# A lower bound for every wave function made of electron pairs in fixed orbitals: 10 electrons in 7 orbitals of disulfane with its H3–S1–S2–H4 dihedral at 120°

Disulfane (H₂S₂, SMILES SS, with its heavy atoms numbered from the left), turned about its S1–S2 bond so that the dihedral H3–S1–S2–H4 is 120° (from 96°). Bond lengths in Å: S1–S2 2.04; S1–H3 1.34. We keep 10 electrons in 7 delocalized RHF/6-31G* orbitals, named by their main parts, and freeze the other 24. Filled in the mean field: 1 = σ(S1–H3) + σ(S1–S2) + sp(S1), 2 = σ(S1–H3) − σ(S1–S2), 3 = σ(S1–H3) + σ(S1–S2) − sp(S1) + p(S2), 4 = p(S1) − p(S2), 5 = p(S1) + p(S2). Empty: 6 = σ*(S1–S2), 7 = σ*(S1–H3). Only h_pp and the Coulomb and exchange integrals are kept, as no others matter below.

H = Σ h_pq E_pq + ½ Σ (pq|rs) (E_pq E_rs − δ_qr E_ps), where E_pq = a†_p↑ a_q↑ + a†_p↓ a_q↓. It is defined by these rounded integrals, in units of 10 millihartree, with h_pq = h_qp and (pq|rs) = (qp|rs) = (rs|pq). Any others are zero.
h11 = −440, h22 = −388, h33 = −367, h44 = −342, h55 = −317, h66 = −327, h77 = −314
(11|11) = 50, (11|22) = 45, (11|33) = 42, (11|44) = 39, (11|55) = 34, (11|66) = 39, (11|77) = 44, (22|22) = 45, (22|33) = 37, (22|44) = 35, (22|55) = 33, (22|66) = 38, (22|77) = 42, (33|33) = 42, (33|44) = 35, (33|55) = 32, (33|66) = 36, (33|77) = 37, (44|44) = 36, (44|55) = 33, (44|66) = 35, (44|77) = 33, (55|55) = 35, (55|66) = 34, (55|77) = 29, (66|66) = 41, (66|77) = 31, (77|77) = 53
(12|12) = 12, (13|13) = 8, (14|14) = 6, (15|15) = 4, (16|16) = 5, (17|17) = 6, (23|23) = 3, (24|24) = 2, (25|25) = 2, (26|26) = 6, (27|27) = 7, (34|34) = 4, (35|35) = 4, (36|36) = 4, (37|37) = 5, (45|45) = 9, (46|46) = 2, (47|47) = 2, (56|56) = 2, (57|57) = 2, (67|67) = 1

Proved bounds are rounded outwards, the gaps between them come from the printed numbers, and a number after “at most” is rounded up. Means, estimates and other approximate numbers below are rounded one at a time, so a list of them can miss its exact total in the last digit, and one that shows as zero may just be small.

Let E be the lowest energy of 10 electrons among states in which each of these orbitals is either empty or doubly occupied (seniority zero). They include perfect pairing, the antisymmetrized geminal power and pair coupled cluster in these orbitals, so a lower bound on E limits the expectation value of H in any of those wave functions.

## Pairs as hard-core bosons

Let b_p = a_p↓ a_p↑ and N_p = b_p†b_p, which is 0 or 1. The b of different orbitals commute, and b_p b_p† = 1 − N_p. On these states
H = Σ_p (2 h_pp + (pp|pp)) N_p + Σ_{p<q} (4 (pp|qq) − 2 K_pq) N_p N_q + Σ_{p<q} K_pq (b_p†b_q + b_q†b_p),
with K_pq = (pq|pq). Count departures from the mean-field state Φ by x_i = 1 − N_i for its filled orbitals and x_a = N_a for its empty ones. Then the first two sums are
D = −2148 + 250 x1 + 169 x2 + 146 x3 + 122 x4 + 109 x5 + 77 x6 + 121 x7 + 156 x1x2 + 152 x1x3 + 144 x1x4 + 128 x1x5 − 146 x1x6 − 164 x1x7 + 142 x2x3 + 136 x2x4 + 128 x2x5 − 140 x2x6 − 154 x2x7 + 132 x3x4 + 120 x3x5 − 136 x3x6 − 138 x3x7 + 114 x4x5 − 136 x4x6 − 128 x4x7 − 132 x5x6 − 112 x5x7 + 122 x6x7

## A trial state

Moving a pair from i to a raises D by some Δ. If that were the only excitation, it would have the amplitude −t, with t = K/(Δ/2 + √(Δ²/4 + K²)), and would lower the energy by K t. These are the main ones.

| i → a | K | Δ | t | K t |
| --- | --- | --- | --- | --- |
| 1 → 6 | 5 | 181 | 0.028 | 0.14 |
| 1 → 7 | 6 | 207 | 0.029 | 0.17 |
| 2 → 6 | 6 | 106 | 0.056 | 0.34 |
| 2 → 7 | 7 | 136 | 0.051 | 0.36 |
| 3 → 6 | 4 | 87 | 0.046 | 0.18 |
| 3 → 7 | 5 | 129 | 0.0387 | 0.19 |
| 4 → 6 | 2 | 63 | 0.032 | 0.06 |
| 4 → 7 | 2 | 115 | 0.017 | 0.03 |
| 5 → 6 | 2 | 54 | 0.037 | 0.07 |
| 5 → 7 | 2 | 118 | 0.017 | 0.03 |

Tuning the amplitudes numerically for the lowest energy gives
ψ = exp(−0.02 b6†b1 − 0.02 b7†b1 − 0.05 b6†b2 − 0.05 b7†b2 − 0.04 b6†b3 − 0.04 b7†b3 − 0.02 b6†b4 − 0.01 b7†b4 − 0.03 b6†b5 − 0.01 b7†b5) Φ.
Summing exactly over its 21 configurations gives ⟨x⟩ ≈ (0.001, 0.005, 0.003, 0.000, 0.001, 0.006, 0.005). D has the mean −2146.80 and the hops −2.56, both rounded up, so E ≤ −2149.36.

## A nearly linear bound on D

The squares will need a positive multiple of each x, so first get rid of most of D's products. They are large, but they are nearly those of the square of the total charge. With y_i = −x_i and y_a = x_a, the sum Σ y is zero, so we may subtract (Σ λ_p y_p)(Σ y). That takes λ_p + λ_q from the coefficient of each y_p y_q, and λ_p from that of x_p, as x² = x. If every y_p y_q had the same coefficient, taking each λ to be half of it would remove them all. In general we tune the λ numerically for the best final bound, together with the bounds on the products that remain. That tuning allows the square of any combination of the b, or of the b†, and not only the simpler squares in the next section. Tuning the λ, with general squares and nothing rounded, reaches a lower bound of about −2149.48 (computed, not proved). With
λ = (78, 78, 68, 58, 50, 62, 70),
D = −2148 + 172 x1 + 91 x2 + 78 x3 + 64 x4 + 59 x5 + 15 x6 + 51 x7 + 6 x1x3 + 8 x1x4 − 6 x1x6 − 16 x1x7 − 4 x2x3 − 6 x2x7 + 6 x3x4 + 2 x3x5 − 6 x3x6 + 6 x4x5 − 16 x4x6 − 20 x5x6 + 8 x5x7 − 10 x6x7
Keep each positive product k_ia x_i x_a whose filled and empty orbitals are joined by a hop, and drop the other positive products. Bound each negative one by its own x, using x_p (1 − x_q) ≥ 0:
−6 x1x6 ≥ −6 x1, −16 x1x7 ≥ −16 x1, −4 x2x3 ≥ −4 x3, −6 x2x7 ≥ −5 x2 − x7, −6 x3x6 ≥ −6 x3, −16 x4x6 ≥ −16 x4, −20 x5x6 ≥ −20 x5, −10 x6x7 ≥ −10 x7
That leaves
D ≥ −2148 + 150 x1 + 86 x2 + 68 x3 + 48 x4 + 39 x5 + 15 x6 + 40 x7 + 8 x5x7

## Squares that vanish to first order

To first order in its amplitudes, a state like ψ is annihilated by B_i = b_i† + Σ_a t_ia b_a† and by B_a = b_a + Σ_i t_ia b_i. Subtract Σ z_p B_p†B_p from H. Subtract the square of b_i†b_a + t_ia too, with the weight k_ia, which uses up a kept product and costs k_ia t_ia². That removes the hop between i and a exactly if t_ia = K_ia/(z_i + z_a + k_ia). The squares of the B also contain z_p x_p + r_p (1 − x_p), where r_p = Σ_q z_q t_pq², which we round up, and the r are what lowers the bound. A hop c between two filled or two empty orbitals becomes a square when |c| (x_p + x_q) is added, so that is taken from the x too. The z should be as large as all this allows. Subtracting μ Σ y trades the filled orbitals' coefficients against the empty ones'. The numerically tuned value μ = −3 leaves room for
z = (117.4, 64.9, 46.7, 24.4, 17.5, 18.4, 43.2)
B1 = b1† + (5/135.8) b6† + (6/160.6) b7†
B2 = b2† + (6/83.3) b6† + (7/108.1) b7†
B3 = b3† + (4/65.1) b6† + (5/89.9) b7†
B4 = b4† + (2/42.8) b6† + (2/67.6) b7†
B5 = b5† + (2/35.9) b6† + (2/68.7) b7†
B6 = b6 + (5/135.8) b1 + (6/83.3) b2 + (4/65.1) b3 + (2/42.8) b4 + (2/35.9) b5
B7 = b7 + (6/160.6) b1 + (7/108.1) b2 + (5/89.9) b3 + (2/67.6) b4 + (2/68.7) b5

The squares' cross terms also change the hops between two filled or two empty orbitals, to c = K_pq − Σ_s z_s t_ps t_qs. The table below adds up their unrounded sizes for each orbital, and rounds up. The c are about
11.85 for 1–2, 7.87 for 1–3, 5.92 for 1–4, 3.92 for 1–5, 2.76 for 2–3, 1.86 for 2–4, 1.84 for 2–5, 3.88 for 3–4, 3.87 for 3–5, 8.91 for 4–5, 0.31 for 6–7

| orbital | coefficient of x, with μ | z | r | sizes of its leftover hops | what is left |
| --- | --- | --- | --- | --- | --- |
| 1 | 147 | 117.4 | 0.086 | 29.56 | 0.126 |
| 2 | 83 | 64.9 | 0.277 | 18.31 | 0.067 |
| 3 | 65 | 46.7 | 0.204 | 18.38 | 0.124 |
| 4 | 45 | 24.4 | 0.078 | 20.57 | 0.108 |
| 5 | 36 | 17.5 | 0.094 | 18.55 | 0.044 |
| 6 | 18 | 18.4 | 0.78 | 0.32 | 0.06 |
| 7 | 43 | 43.2 | 0.617 | 0.32 | 0.097 |

No leftover is negative. The terms k t² add up to at most 0.007. Hence E ≥ −2148 − 0.086 − 0.277 − 0.204 − 0.078 − 0.094 − 0.78 − 0.617 − 0.007 = −2150.143.

The lower bound is at most 0.79 below the upper bound. Evaluating each nonnegative part in ψ shows where that slack lies.

| part | slack |
| --- | --- |
| the squares for the filled orbitals | 0.20 |
| the squares for the empty orbitals | 0.12 |
| the squares for the leftover hops | 0.36 |
| the squares of the b_i†b_a + t | 0.00 |
| the products that were dropped or bounded | 0.10 |
| the leftover terms in x, and rounding | 0.00 |
| rounding of the total and of the rows above | 0.01 |

## Putting the other hops to work

A hop K between two filled or two empty orbitals was paid for by the plain square of b_p + b_q or its adjoint, which doesn't vanish on ψ. Use the square of B_p + B_q instead. It pays for part of the main hops as well, and should win back up to about K Σ_s (t_ps + t_qs)².

| hop | K | estimated gain |
| --- | --- | --- |
| 1–2 | 12 | 0.27 |
| 1–3 | 8 | 0.15 |
| 1–4 | 6 | 0.07 |
| 1–5 | 4 | 0.05 |
| 2–3 | 3 | 0.10 |
| 2–4 | 2 | 0.05 |
| 2–5 | 2 | 0.05 |
| 3–4 | 4 | 0.08 |
| 3–5 | 4 | 0.08 |
| 4–5 | 9 | 0.13 |
| 6–7 | 1 | 0.05 |

Do this for 1–2, 1–3, 1–4, 1–5, 2–3, 2–4, 2–5, 3–4, 3–5, 4–5 and 6–7. So subtract Σ Z_pq B_p†B_q, where the matrix Z has z on its diagonal and these K off it, and is positive definite. The amplitudes must now solve Σ_j Z_ij t_ja + Σ_b t_ib Z_ba + k_ia t_ia = K_ia, and r_p = Σ t_pq Z_qs t_sp. With μ = −12, take
z = (137.7, 73.7, 55.7, 35.7, 26.7, 26.9, 51.9)
B1 = b1† + 0.0228 b6† + 0.0257 b7†
B2 = b2† + 0.0542 b6† + 0.0513 b7†
B3 = b3† + 0.0414 b6† + 0.0415 b7†
B4 = b4† + 0.0213 b6† + 0.016 b7†
B5 = b5† + 0.0266 b6† + 0.0168 b7†
B6 = b6 + 0.0228 b1 + 0.0542 b2 + 0.0414 b3 + 0.0213 b4 + 0.0266 b5
B7 = b7 + 0.0257 b1 + 0.0513 b2 + 0.0415 b3 + 0.016 b4 + 0.0168 b5

The squares' cross terms also change the hops between two filled or two empty orbitals, to c = K_pq − Z_pq − Σ t_ps Z_su t_uq. The table below adds up their unrounded sizes for each orbital, and rounds up. The c are about
−0.10 for 1–2, −0.08 for 1–3, −0.04 for 1–4, −0.04 for 1–5, −0.18 for 2–3, −0.08 for 2–4, −0.09 for 2–5, −0.06 for 3–4, −0.07 for 3–5, −0.03 for 4–5, −0.50 for 6–7

| orbital | coefficient of x, with μ | z | r | sizes of its leftover hops | what is left |
| --- | --- | --- | --- | --- | --- |
| 1 | 138 | 137.7 | 0.05 | 0.27 | 0.08 |
| 2 | 74 | 73.7 | 0.222 | 0.45 | 0.072 |
| 3 | 56 | 55.7 | 0.139 | 0.39 | 0.049 |
| 4 | 36 | 35.7 | 0.027 | 0.21 | 0.117 |
| 5 | 27 | 26.7 | 0.035 | 0.23 | 0.105 |
| 6 | 27 | 26.9 | 0.524 | 0.51 | 0.114 |
| 7 | 52 | 51.9 | 0.49 | 0.51 | 0.08 |

No leftover is negative. Rounding the amplitudes leaves hops between filled and empty orbitals whose sizes add up to at most 0.031. The terms k t² add up to at most 0.003. Hence E ≥ −2148 − 0.05 − 0.222 − 0.139 − 0.027 − 0.035 − 0.524 − 0.49 − 0.031 − 0.003 = −2149.521.

The lower bound is at most 0.17 below the upper bound. Evaluating each nonnegative part in ψ shows where that slack lies.

| part | slack |
| --- | --- |
| the squares for the filled orbitals | 0.02 |
| the squares for the empty orbitals | 0.01 |
| the squares for the leftover hops | 0.00 |
| the squares of the b_i†b_a + t | 0.00 |
| the products that were dropped or bounded | 0.10 |
| the leftover terms in x, and rounding | 0.04 |

## Result

So, rounding outwards, −2149.53 ≤ E ≤ −2149.36 is proved for this Hamiltonian. The window is 0.17 wide (about 1.7 millihartree), against the 1.36 by which the upper bound lies below the mean-field determinant. Diagonalizing in floating point gives E ≈ −2149.37, which isn't part of the proof.

# The same method for 10 electrons in 7 orbitals of disulfane with its H3–S1–S2–H4 dihedral at 90°

Disulfane (H₂S₂, SMILES SS, with its heavy atoms numbered from the left), turned about its S1–S2 bond so that the dihedral H3–S1–S2–H4 is 90° (from 96°). Bond lengths in Å: S1–S2 2.04; S1–H3 1.34. We keep 10 electrons in 7 delocalized RHF/6-31G* orbitals, named by their main parts, and freeze the other 24. Filled in the mean field: 1 = σ(S1–H3) + σ(S1–S2) + sp(S1), 2 = σ(S1–H3) − σ(S1–S2), 3 = σ(S1–H3) + σ(S1–S2) − sp(S1) + p(S2), 4 = p(S1), 5 = p(S2). Empty: 6 = σ*(S1–S2), 7 = σ*(S1–H3). Only h_pp and the Coulomb and exchange integrals are kept, as no others matter below.

H = Σ h_pq E_pq + ½ Σ (pq|rs) (E_pq E_rs − δ_qr E_ps), where E_pq = a†_p↑ a_q↑ + a†_p↓ a_q↓. It is defined by these rounded integrals, in units of 10 millihartree, with h_pq = h_qp and (pq|rs) = (qp|rs) = (rs|pq). Any others are zero.
h11 = −440, h22 = −387, h33 = −367, h44 = −365, h55 = −296, h66 = −327, h77 = −314
(11|11) = 50, (11|22) = 44, (11|33) = 41, (11|44) = 44, (11|55) = 28, (11|66) = 40, (11|77) = 44, (22|22) = 45, (22|33) = 37, (22|44) = 37, (22|55) = 31, (22|66) = 38, (22|77) = 42, (33|33) = 42, (33|44) = 39, (33|55) = 29, (33|66) = 36, (33|77) = 37, (44|44) = 47, (44|55) = 25, (44|66) = 35, (44|77) = 38, (55|55) = 41, (55|66) = 34, (55|77) = 25, (66|66) = 41, (66|77) = 31, (77|77) = 52
(12|12) = 12, (13|13) = 8, (14|14) = 8, (15|15) = 1, (16|16) = 5, (17|17) = 6, (23|23) = 3, (24|24) = 2, (25|25) = 3, (26|26) = 6, (27|27) = 7, (34|34) = 3, (35|35) = 5, (36|36) = 4, (37|37) = 5, (46|46) = 2, (47|47) = 2, (56|56) = 2, (57|57) = 2, (67|67) = 1

Let E be the lowest energy of 10 electrons among states in which each of these orbitals is either empty or doubly occupied (seniority zero).

## Pairs as hard-core bosons

On these states
H = Σ_p (2 h_pp + (pp|pp)) N_p + Σ_{p<q} (4 (pp|qq) − 2 K_pq) N_p N_q + Σ_{p<q} K_pq (b_p†b_q + b_q†b_p),
with K_pq = (pq|pq). Count departures from the mean-field state Φ by x_i = 1 − N_i for its filled orbitals and x_a = N_a for its empty ones. Then the first two sums are
D = −2155 + 260 x1 + 173 x2 + 146 x3 + 129 x4 + 117 x5 + 81 x6 + 124 x7 + 152 x1x2 + 148 x1x3 + 160 x1x4 + 110 x1x5 − 150 x1x6 − 164 x1x7 + 142 x2x3 + 144 x2x4 + 118 x2x5 − 140 x2x6 − 154 x2x7 + 150 x3x4 + 106 x3x5 − 136 x3x6 − 138 x3x7 + 100 x4x5 − 136 x4x6 − 148 x4x7 − 132 x5x6 − 96 x5x7 + 122 x6x7

## A trial state

| i → a | K | Δ | t | K t |
| --- | --- | --- | --- | --- |
| 1 → 6 | 5 | 191 | 0.026 | 0.13 |
| 1 → 7 | 6 | 220 | 0.027 | 0.16 |
| 2 → 6 | 6 | 114 | 0.052 | 0.31 |
| 2 → 7 | 7 | 143 | 0.049 | 0.34 |
| 3 → 6 | 4 | 91 | 0.044 | 0.18 |
| 3 → 7 | 5 | 132 | 0.038 | 0.19 |
| 4 → 6 | 2 | 74 | 0.027 | 0.05 |
| 4 → 7 | 2 | 105 | 0.019 | 0.04 |
| 5 → 6 | 2 | 66 | 0.030 | 0.06 |
| 5 → 7 | 2 | 145 | 0.014 | 0.03 |

Tuning the amplitudes numerically for the lowest energy gives
ψ = exp(−0.02 b6†b1 − 0.02 b7†b1 − 0.05 b6†b2 − 0.05 b7†b2 − 0.04 b6†b3 − 0.03 b7†b3 − 0.02 b6†b4 − 0.02 b7†b4 − 0.02 b6†b5 − 0.01 b7†b5) Φ.
Summing exactly over its 21 configurations gives ⟨x⟩ ≈ (0.001, 0.005, 0.002, 0.001, 0.000, 0.005, 0.004). D has the mean −2153.82 and the hops −2.48, both rounded up, so E ≤ −2156.30.

## A nearly linear bound on D

With y_i = −x_i and y_a = x_a, the sum Σ y is zero, so we may subtract (Σ λ_p y_p)(Σ y). Tuning the λ, with general squares and nothing rounded, reaches a lower bound of about −2156.43 (computed, not proved). With
λ = (78, 76, 66, 68, 32, 64, 72),
D = −2155 + 182 x1 + 97 x2 + 80 x3 + 61 x4 + 85 x5 + 17 x6 + 52 x7 − 2 x1x2 + 4 x1x3 + 14 x1x4 − 8 x1x6 − 14 x1x7 + 10 x2x5 − 6 x2x7 + 16 x3x4 + 8 x3x5 − 6 x3x6 − 4 x4x6 − 8 x4x7 − 36 x5x6 + 8 x5x7 − 14 x6x7
Keep each positive product k_ia x_i x_a whose filled and empty orbitals are joined by a hop, and drop the other positive products. Bound each negative one by its own x, using x_p (1 − x_q) ≥ 0:
−2 x1x2 ≥ −2 x1, −8 x1x6 ≥ −8 x1, −14 x1x7 ≥ −14 x1, −6 x2x7 ≥ −6 x2, −6 x3x6 ≥ −6 x3, −4 x4x6 ≥ −4 x4, −8 x4x7 ≥ −8 x4, −36 x5x6 ≥ −36 x5, −14 x6x7 ≥ −14 x7
That leaves
D ≥ −2155 + 158 x1 + 91 x2 + 74 x3 + 49 x4 + 49 x5 + 17 x6 + 38 x7 + 8 x5x7

## Squares that vanish to first order

Subtract Σ z_p B_p†B_p from H. Subtract the square of b_i†b_a + t_ia too, with the weight k_ia, which uses up a kept product and costs k_ia t_ia². That removes the hop between i and a exactly if t_ia = K_ia/(z_i + z_a + k_ia). The numerically tuned value μ = −10 leaves room for
z = (119.5, 62, 45.8, 26.3, 30.2, 27.1, 48.1)
B1 = b1† + (5/146.6) b6† + (6/167.6) b7†
B2 = b2† + (6/89.1) b6† + (7/110.1) b7†
B3 = b3† + (4/72.9) b6† + (5/93.9) b7†
B4 = b4† + (2/53.4) b6† + (2/74.4) b7†
B5 = b5† + (2/57.3) b6† + (2/86.3) b7†
B6 = b6 + (5/146.6) b1 + (6/89.1) b2 + (4/72.9) b3 + (2/53.4) b4 + (2/57.3) b5
B7 = b7 + (6/167.6) b1 + (7/110.1) b2 + (5/93.9) b3 + (2/74.4) b4 + (2/86.3) b5

The squares' cross terms also change the hops between two filled or two empty orbitals, to c = K_pq − Σ_s z_s t_ps t_qs. The table below adds up their unrounded sizes for each orbital, and rounds up. The c are about
11.83 for 1–2, 7.86 for 1–3, 7.92 for 1–4, 0.93 for 1–5, 2.74 for 2–3, 1.85 for 2–4, 2.87 for 2–5, 2.88 for 3–4, 4.89 for 3–5, −0.07 for 4–5, 0.40 for 6–7

| orbital | coefficient of x, with μ | z | r | sizes of its leftover hops | what is left |
| --- | --- | --- | --- | --- | --- |
| 1 | 148 | 119.5 | 0.094 | 28.54 | 0.054 |
| 2 | 81 | 62 | 0.318 | 19.29 | 0.028 |
| 3 | 64 | 45.8 | 0.218 | 18.36 | 0.058 |
| 4 | 39 | 26.3 | 0.073 | 12.71 | 0.063 |
| 5 | 39 | 30.2 | 0.059 | 8.75 | 0.109 |
| 6 | 27 | 27.1 | 0.632 | 0.41 | 0.122 |
| 7 | 48 | 48.1 | 0.569 | 0.41 | 0.059 |

No leftover is negative. The terms k t² add up to at most 0.005. Hence E ≥ −2155 − 0.094 − 0.318 − 0.218 − 0.073 − 0.059 − 0.632 − 0.569 − 0.005 = −2156.968.

The lower bound is at most 0.67 below the upper bound.

| part | slack |
| --- | --- |
| the squares for the filled orbitals | 0.14 |
| the squares for the empty orbitals | 0.10 |
| the squares for the leftover hops | 0.32 |
| the squares of the b_i†b_a + t | 0.00 |
| the products that were dropped or bounded | 0.10 |
| the leftover terms in x, and rounding | 0.00 |
| rounding of the total and of the rows above | 0.01 |

## Putting the other hops to work

A hop K between two filled or two empty orbitals was paid for by the plain square of b_p + b_q or its adjoint, which doesn't vanish on ψ. Use the square of B_p + B_q instead.

| hop | K | estimated gain |
| --- | --- | --- |
| 1–2 | 12 | 0.24 |
| 1–3 | 8 | 0.13 |
| 1–4 | 8 | 0.07 |
| 1–5 | 1 | 0.01 |
| 2–3 | 3 | 0.09 |
| 2–4 | 2 | 0.04 |
| 2–5 | 3 | 0.05 |
| 3–4 | 3 | 0.04 |
| 3–5 | 5 | 0.07 |
| 6–7 | 1 | 0.04 |

Do this for 1–2, 1–3, 1–4, 2–3, 2–4, 2–5, 3–4, 3–5 and 6–7, and skip any hop whose estimate is under 5% of the largest. So subtract Σ Z_pq B_p†B_q, where the matrix Z has z on its diagonal and these K off it, and is positive definite. The amplitudes must now solve Σ_j Z_ij t_ja + Σ_b t_ib Z_ba + k_ia t_ia = K_ia, and r_p = Σ t_pq Z_qs t_sp. With μ = −16, take
z = (140.8, 74.7, 57.7, 32.7, 31.8, 32.9, 53.9)
B1 = b1† + 0.0223 b6† + 0.0252 b7†
B2 = b2† + 0.0506 b6† + 0.0501 b7†
B3 = b3† + 0.0379 b6† + 0.04 b7†
B4 = b4† + 0.0242 b6† + 0.0179 b7†
B5 = b5† + 0.0254 b6† + 0.0173 b7†
B6 = b6 + 0.0223 b1 + 0.0506 b2 + 0.0379 b3 + 0.0242 b4 + 0.0254 b5
B7 = b7 + 0.0252 b1 + 0.0501 b2 + 0.04 b3 + 0.0179 b4 + 0.0173 b5

The squares' cross terms also change the hops between two filled or two empty orbitals, to c = K_pq − Z_pq − Σ t_ps Z_su t_uq. The table below adds up their unrounded sizes for each orbital, and rounds up. The c are about
−0.11 for 1–2, −0.08 for 1–3, −0.04 for 1–4, 0.96 for 1–5, −0.18 for 2–3, −0.09 for 2–4, −0.09 for 2–5, −0.07 for 3–4, −0.07 for 3–5, −0.04 for 4–5, −0.47 for 6–7

| orbital | coefficient of x, with μ | z | r | sizes of its leftover hops | what is left |
| --- | --- | --- | --- | --- | --- |
| 1 | 142 | 140.8 | 0.052 | 1.2 | 0.052 |
| 2 | 75 | 74.7 | 0.225 | 0.47 | 0.055 |
| 3 | 58 | 57.7 | 0.137 | 0.41 | 0.027 |
| 4 | 33 | 32.7 | 0.038 | 0.25 | 0.088 |
| 5 | 33 | 31.8 | 0.039 | 1.16 | 0.079 |
| 6 | 33 | 32.9 | 0.473 | 0.48 | 0.093 |
| 7 | 54 | 53.9 | 0.475 | 0.48 | 0.095 |

No leftover is negative. Rounding the amplitudes leaves hops between filled and empty orbitals whose sizes add up to at most 0.034. The terms k t² add up to at most 0.003. Hence E ≥ −2155 − 0.052 − 0.225 − 0.137 − 0.038 − 0.039 − 0.473 − 0.475 − 0.034 − 0.003 = −2156.476.

The lower bound is at most 0.18 below the upper bound.

| part | slack |
| --- | --- |
| the squares for the filled orbitals | 0.02 |
| the squares for the empty orbitals | 0.01 |
| the squares for the leftover hops | 0.00 |
| the squares of the b_i†b_a + t | 0.00 |
| the products that were dropped or bounded | 0.10 |
| the leftover terms in x, and rounding | 0.04 |
| rounding of the total and of the rows above | 0.01 |

## Result

So, rounding outwards, −2156.48 ≤ E ≤ −2156.30 is proved for this Hamiltonian. The window is 0.18 wide (about 1.8 millihartree), against the 1.3 by which the upper bound lies below the mean-field determinant. Diagonalizing in floating point gives E ≈ −2156.31, which isn't part of the proof.

# The same method for 10 electrons in 7 orbitals of disulfane with its H3–S1–S2–H4 dihedral at 0°

Disulfane (H₂S₂, SMILES SS, with its heavy atoms numbered from the left), turned about its S1–S2 bond so that the dihedral H3–S1–S2–H4 is 0° (from 96°). Bond lengths in Å: S1–S2 2.04; S1–H3 1.34. We keep 10 electrons in 7 delocalized RHF/6-31G* orbitals, named by their main parts, and freeze the other 24. Filled in the mean field: 1 = σ(S1–H3) + σ(S1–S2) + sp(S1), 2 = σ(S1–H3) − σ(S1–S2), 3 = σ(S1–H3) + σ(S1–S2) − sp(S1), 4 = p(S1) + p(S2), 5 = p(S1) − p(S2). Empty: 6 = σ*(S1–S2), 7 = σ*(S1–H3). Only h_pp and the Coulomb and exchange integrals are kept, as no others matter below.

H = Σ h_pq E_pq + ½ Σ (pq|rs) (E_pq E_rs − δ_qr E_ps), where E_pq = a†_p↑ a_q↑ + a†_p↓ a_q↓. It is defined by these rounded integrals, in units of 10 millihartree, with h_pq = h_qp and (pq|rs) = (qp|rs) = (rs|pq). Any others are zero.
h11 = −440, h22 = −388, h33 = −370, h44 = −337, h55 = −317, h66 = −327, h77 = −315
(11|11) = 50, (11|22) = 45, (11|33) = 43, (11|44) = 36, (11|55) = 35, (11|66) = 39, (11|77) = 44, (22|22) = 45, (22|33) = 38, (22|44) = 34, (22|55) = 33, (22|66) = 38, (22|77) = 43, (33|33) = 45, (33|44) = 32, (33|55) = 32, (33|66) = 35, (33|77) = 39, (44|44) = 36, (44|55) = 35, (44|66) = 35, (44|77) = 30, (55|55) = 35, (55|66) = 34, (55|77) = 29, (66|66) = 41, (66|77) = 31, (77|77) = 53
(12|12) = 12, (13|13) = 8, (14|14) = 5, (15|15) = 4, (16|16) = 5, (17|17) = 6, (23|23) = 4, (24|24) = 2, (25|25) = 1, (26|26) = 7, (27|27) = 7, (34|34) = 2, (35|35) = 2, (36|36) = 4, (37|37) = 6, (45|45) = 12, (46|46) = 2, (47|47) = 1, (56|56) = 2, (57|57) = 1, (67|67) = 1

Let E be the lowest energy of 10 electrons among states in which each of these orbitals is either empty or doubly occupied (seniority zero).

## Pairs as hard-core bosons

On these states
H = Σ_p (2 h_pp + (pp|pp)) N_p + Σ_{p<q} (4 (pp|qq) − 2 K_pq) N_p N_q + Σ_{p<q} K_pq (b_p†b_q + b_q†b_p),
with K_pq = (pq|pq). Count departures from the mean-field state Φ by x_i = 1 − N_i for its filled orbitals and x_a = N_a for its empty ones. Then the first two sums are
D = −2145 + 252 x1 + 169 x2 + 147 x3 + 132 x4 + 97 x5 + 71 x6 + 121 x7 + 156 x1x2 + 156 x1x3 + 134 x1x4 + 132 x1x5 − 146 x1x6 − 164 x1x7 + 144 x2x3 + 132 x2x4 + 130 x2x5 − 138 x2x6 − 158 x2x7 + 124 x3x4 + 124 x3x5 − 132 x3x6 − 144 x3x7 + 116 x4x5 − 136 x4x6 − 118 x4x7 − 132 x5x6 − 114 x5x7 + 122 x6x7

## A trial state

| i → a | K | Δ | t | K t |
| --- | --- | --- | --- | --- |
| 1 → 6 | 5 | 177 | 0.028 | 0.14 |
| 1 → 7 | 6 | 209 | 0.029 | 0.17 |
| 2 → 6 | 7 | 102 | 0.068 | 0.48 |
| 2 → 7 | 7 | 132 | 0.053 | 0.37 |
| 3 → 6 | 4 | 86 | 0.0464 | 0.19 |
| 3 → 7 | 6 | 124 | 0.048 | 0.29 |
| 4 → 6 | 2 | 67 | 0.030 | 0.06 |
| 4 → 7 | 1 | 135 | 0.007 | 0.01 |
| 5 → 6 | 2 | 36 | 0.055 | 0.11 |
| 5 → 7 | 1 | 104 | 0.010 | 0.01 |

Tuning the amplitudes numerically for the lowest energy gives
ψ = exp(−0.02 b6†b1 − 0.02 b7†b1 − 0.06 b6†b2 − 0.05 b7†b2 − 0.04 b6†b3 − 0.04 b7†b3 − 0.02 b6†b4 − 0.04 b6†b5 − 0.01 b7†b5) Φ.
Summing exactly over its 20 configurations gives ⟨x⟩ ≈ (0.001, 0.006, 0.003, 0.000, 0.002, 0.008, 0.005). D has the mean −2143.724 and the hops −2.848, both rounded up, so E ≤ −2146.57.

## A nearly linear bound on D

With y_i = −x_i and y_a = x_a, the sum Σ y is zero, so we may subtract (Σ λ_p y_p)(Σ y). Tuning the λ, with general squares and nothing rounded, reaches a lower bound of about −2146.71 (computed, not proved). With
λ = (79, 77, 69, 55, 53, 61, 67),
D = −2145 + 173 x1 + 92 x2 + 78 x3 + 77 x4 + 44 x5 + 10 x6 + 54 x7 + 8 x1x3 − 6 x1x6 − 18 x1x7 − 2 x2x3 − 14 x2x7 + 2 x3x5 − 2 x3x6 − 8 x3x7 + 8 x4x5 − 20 x4x6 + 4 x4x7 − 18 x5x6 + 6 x5x7 − 6 x6x7
Keep each positive product k_ia x_i x_a whose filled and empty orbitals are joined by a hop, and drop the other positive products. Bound each negative one by its own x, using x_p (1 − x_q) ≥ 0:
−6 x1x6 ≥ −6 x1, −18 x1x7 ≥ −18 x1, −2 x2x3 ≥ −2 x3, −14 x2x7 ≥ −14 x7, −2 x3x6 ≥ −2 x3, −8 x3x7 ≥ −8 x3, −20 x4x6 ≥ −20 x4, −18 x5x6 ≥ −18 x5, −6 x6x7 ≥ −6 x7
That leaves
D ≥ −2145 + 149 x1 + 92 x2 + 66 x3 + 57 x4 + 26 x5 + 10 x6 + 34 x7 + 4 x4x7 + 6 x5x7

## Squares that vanish to first order

Subtract Σ z_p B_p†B_p from H. Subtract the square of b_i†b_a + t_ia too, with the weight k_ia, which uses up a kept product and costs k_ia t_ia². That removes the hop between i and a exactly if t_ia = K_ia/(z_i + z_a + k_ia). The numerically tuned value μ = 2 leaves room for
z = (122.3, 75.6, 52.6, 38.1, 9.4, 8.9, 32.6)
B1 = b1† + (5/131.2) b6† + (6/154.9) b7†
B2 = b2† + (7/84.5) b6† + (7/108.2) b7†
B3 = b3† + (4/61.5) b6† + (6/85.2) b7†
B4 = b4† + (2/47) b6† + (1/74.7) b7†
B5 = b5† + (2/18.3) b6† + (1/48) b7†
B6 = b6 + (5/131.2) b1 + (7/84.5) b2 + (4/61.5) b3 + (2/47) b4 + (2/18.3) b5
B7 = b7 + (6/154.9) b1 + (7/108.2) b2 + (6/85.2) b3 + (1/74.7) b4 + (1/48) b5

The squares' cross terms also change the hops between two filled or two empty orbitals, to c = K_pq − Σ_s z_s t_ps t_qs. The table below adds up their unrounded sizes for each orbital, and rounds up. The c are about
11.89 for 1–2, 7.89 for 1–3, 4.97 for 1–4, 3.94 for 1–5, 3.80 for 2–3, 1.94 for 2–4, 0.88 for 2–5, 1.94 for 3–4, 1.89 for 3–5, 11.95 for 4–5, 0.13 for 6–7

| orbital | coefficient of x, with μ | z | r | sizes of its leftover hops | what is left |
| --- | --- | --- | --- | --- | --- |
| 1 | 151 | 122.3 | 0.062 | 28.69 | 0.072 |
| 2 | 94 | 75.6 | 0.198 | 18.51 | 0.088 |
| 3 | 68 | 52.6 | 0.2 | 15.53 | 0.07 |
| 4 | 59 | 38.1 | 0.022 | 20.81 | 0.112 |
| 5 | 28 | 9.4 | 0.121 | 18.66 | 0.061 |
| 6 | 8 | 8.9 | 1.101 | 0.14 | 0.061 |
| 7 | 32 | 32.6 | 0.772 | 0.14 | 0.032 |

No leftover is negative. The terms k t² add up to at most 0.004. Hence E ≥ −2145 − 0.062 − 0.198 − 0.2 − 0.022 − 0.121 − 1.101 − 0.772 − 0.004 = −2147.48.

The lower bound is at most 0.91 below the upper bound.

| part | slack |
| --- | --- |
| the squares for the filled orbitals | 0.30 |
| the squares for the empty orbitals | 0.12 |
| the squares for the leftover hops | 0.39 |
| the squares of the b_i†b_a + t | 0.00 |
| the products that were dropped or bounded | 0.09 |
| the leftover terms in x, and rounding | 0.01 |

## Putting the other hops to work

A hop K between two filled or two empty orbitals was paid for by the plain square of b_p + b_q or its adjoint, which doesn't vanish on ψ. Use the square of B_p + B_q instead.

| hop | K | estimated gain |
| --- | --- | --- |
| 1–2 | 12 | 0.30 |
| 1–3 | 8 | 0.18 |
| 1–4 | 5 | 0.05 |
| 1–5 | 4 | 0.10 |
| 2–3 | 4 | 0.16 |
| 2–4 | 2 | 0.04 |
| 2–5 | 1 | 0.04 |
| 3–4 | 2 | 0.04 |
| 3–5 | 2 | 0.08 |
| 4–5 | 12 | 0.29 |
| 6–7 | 1 | 0.07 |

Do this for 1–2, 1–3, 1–4, 1–5, 2–3, 2–4, 2–5, 3–4, 3–5, 4–5 and 6–7. So subtract Σ Z_pq B_p†B_q, where the matrix Z has z on its diagonal and these K off it, and is positive definite. The amplitudes must now solve Σ_j Z_ij t_ja + Σ_b t_ib Z_ba + k_ia t_ia = K_ia, and r_p = Σ t_pq Z_qs t_sp. With μ = −8, take
z = (140.7, 83.7, 57.7, 48.8, 17.8, 18, 41.9)
B1 = b1† + 0.0227 b6† + 0.0266 b7†
B2 = b2† + 0.0631 b6† + 0.0508 b7†
B3 = b3† + 0.0448 b6† + 0.0553 b7†
B4 = b4† + 0.0172 b6† + 0.0055 b7†
B5 = b5† + 0.043 b6† + 0.0095 b7†
B6 = b6 + 0.0227 b1 + 0.0631 b2 + 0.0448 b3 + 0.0172 b4 + 0.043 b5
B7 = b7 + 0.0266 b1 + 0.0508 b2 + 0.0553 b3 + 0.0055 b4 + 0.0095 b5

The squares' cross terms also change the hops between two filled or two empty orbitals, to c = K_pq − Z_pq − Σ t_ps Z_su t_uq. The table below adds up their unrounded sizes for each orbital, and rounds up. The c are about
−0.09 for 1–2, −0.08 for 1–3, −0.01 for 1–4, −0.03 for 1–5, −0.17 for 2–3, −0.03 for 2–4, −0.07 for 2–5, −0.03 for 3–4, −0.06 for 3–5, −0.02 for 4–5, −0.61 for 6–7

| orbital | coefficient of x, with μ | z | r | sizes of its leftover hops | what is left |
| --- | --- | --- | --- | --- | --- |
| 1 | 141 | 140.7 | 0.041 | 0.22 | 0.121 |
| 2 | 84 | 83.7 | 0.187 | 0.37 | 0.117 |
| 3 | 58 | 57.7 | 0.17 | 0.35 | 0.12 |
| 4 | 49 | 48.8 | 0.007 | 0.09 | 0.117 |
| 5 | 18 | 17.8 | 0.038 | 0.18 | 0.058 |
| 6 | 18 | 18 | 0.693 | 0.62 | 0.073 |
| 7 | 42 | 41.9 | 0.584 | 0.62 | 0.064 |

No leftover is negative. Rounding the amplitudes leaves hops between filled and empty orbitals whose sizes add up to at most 0.021. The terms k t² add up to at most 0.001. Hence E ≥ −2145 − 0.041 − 0.187 − 0.17 − 0.007 − 0.038 − 0.693 − 0.584 − 0.021 − 0.001 = −2146.742.

The lower bound is at most 0.18 below the upper bound.

| part | slack |
| --- | --- |
| the squares for the filled orbitals | 0.03 |
| the squares for the empty orbitals | 0.02 |
| the squares for the leftover hops | 0.00 |
| the squares of the b_i†b_a + t | 0.00 |
| the products that were dropped or bounded | 0.09 |
| the leftover terms in x, and rounding | 0.03 |
| rounding of the total and of the rows above | 0.01 |

## Result

So, rounding outwards, −2146.75 ≤ E ≤ −2146.57 is proved for this Hamiltonian. The window is 0.18 wide (about 1.8 millihartree), against the 1.57 by which the upper bound lies below the mean-field determinant. Diagonalizing in floating point gives E ≈ −2146.59, which isn't part of the proof.